Six strictly correlated electrons in a row of three model atoms

On a continuous line, the density ρ is a sum of normalized peaks, with weights 1 for exp(−|x|), 2.25 for exp(−3|x − 3|) and 2.75 for exp(−|x − 5|). Pairs at distance d repel with w = 1/(d + 1). V is the least mean repulsion of any plan, a joint distribution of the six positions with density ρ.

Bounds on the repulsion are rounded outwards (lower ones down, upper ones up). Gaps come from the printed numbers.

Let N(x) be the mean number to the left of x. For falling, convex w, Seidl's plan is optimal (Colombo, De Pascale and Di Marino): draw t uniformly from (0, 1), and put the electrons where N(x) = t, t + 1, t + 2, t + 3, t + 4 and t + 5. It keeps the count in every interval as steady as whole numbers allow. Here the electrons' territories meet at x = 1.78, 2.91, 3.28, 4.42 and 5.32.

To bound its energy, cut t into K equal slices. Since w is convex, a pair's mean repulsion in a slice is at least w at its mean distance (Jensen), and at most the chord of w there, drawn across all distances that the positions' ranges allow (w at the least, if they are unbounded). For K = 5, with the chords from unrounded positions:
t | ranges of the positions | mean positions | repulsion ≥ | ≤
0 to 0.2 | −∞ to −0.93, 1.78 to 2.33, 2.91 to 2.98, 3.28 to 3.42, 4.42 to 4.64, 5.32 to 5.54 | −1.935, 2.104, 2.943, 3.350, 4.537, 5.429 | 4.986 | 5.215
0.2 to 0.4 | −0.93 to −0.24, 2.33 to 2.58, 2.98 to 3.03, 3.42 to 3.61, 4.64 to 4.83, 5.54 to 5.83 | −0.548, 2.468, 3.004, 3.511, 4.739, 5.682 | 5.227 | 5.268
0.4 to 0.6 | −0.24 to 0.19, 2.58 to 2.72, 3.03 to 3.10, 3.61 to 3.87, 4.83 to 4.99, 5.83 to 6.24 | −0.0207, 2.6553, 3.0656, 3.7349, 4.9095, 6.0211 | 5.205 | 5.243
0.6 to 0.8 | 0.19 to 0.81, 2.72 to 2.83, 3.10 to 3.18, 3.87 to 4.16, 4.99 to 5.14, 6.24 to 6.93 | 0.475, 2.779, 3.139, 4.014, 5.061, 6.544 | 5.090 | 5.141
0.8 to 1 | 0.81 to 1.78, 2.83 to 2.91, 3.18 to 3.28, 4.16 to 4.42, 5.14 to 5.32, 6.93 to ∞ | 1.284, 2.871, 3.231, 4.294, 5.228, 7.930 | 4.915 | 5.260

Averaging over the slices, with the last upper bound standing for V in gap/V:
K | V ≥ | V ≤ | gap/V | time
1 | 4.98 | 7.93 | 58% | 0.01 s
2 | 5.04 | 5.70 | 13% | 0.02 s
5 | 5.0846 | 5.2254 | 2.8% | 0.04 s
20 | 5.0965 | 5.1130 | 0.32% | 0.1 s
100 | 5.09807 | 5.09984 | 0.035% | 0.7 s
500 | 5.098233 | 5.098460 | 0.0045% | 4 s

The dual certificate is the Kantorovich potential u, whose slope at x is the leftward force from the other electrons when one is at x. With u(−∞) = 0, uncertified and from unrounded positions:
x | ρ | N(x) | the others | u′ | u
−3 | 0.025 | 0.025 | 1.9, 2.9, 3.3, 4.5, 5.3 | 0.09 | 0.68
−2 | 0.069 | 0.069 | 2.0, 2.9, 3.3, 4.5, 5.4 | 0.12 | 0.79
−1 | 0.19 | 0.187 | 2.3, 3.0, 3.4, 4.6, 5.5 | 0.17 | 0.93
0 | 0.51 | 0.509 | 2.7, 3.1, 3.7, 4.9, 6.0 | 0.23 | 1.13
1 | 0.22 | 0.844 | 2.8, 3.2, 4.2, 5.2, 7.2 | 0.33 | 1.40
2 | 0.30 | 1.057 | −2.2, 2.9, 3.3, 4.5, 5.4 | 0.55 | 1.84
3 | 3.6 | 2.286 | −0.6, 2.5, 3.5, 4.7, 5.7 | 0.19 | 2.52
4 | 0.68 | 3.691 | 0.4, 2.8, 3.1, 5.1, 6.5 | −0.22 | 2.23
5 | 1.4 | 4.619 | 0.2, 2.7, 3.1, 3.9, 6.3 | −0.28 | 2.04
6 | 0.51 | 5.493 | 0.0, 2.7, 3.1, 3.7, 4.9 | −0.46 | 1.57
7 | 0.19 | 5.813 | 0.9, 2.8, 3.2, 4.2, 5.2 | −0.29 | 1.20
8 | 0.069 | 5.931 | 1.4, 2.9, 3.2, 4.3, 5.3 | −0.19 | 0.96
9 | 0.025 | 5.975 | 1.7, 2.9, 3.3, 4.4, 5.3 | −0.13 | 0.80

Moving the peaks, with their shapes fixed (K = 200):
centres | V ≥ | V ≤
0, 1.5, 2.5 | 6.44497 | 6.44588
0, 2.25, 3.75 | 5.70573 | 5.70654
0, 4.5, 7.5 | 4.24616 | 4.24678
0, 6, 10 | 3.71558 | 3.71614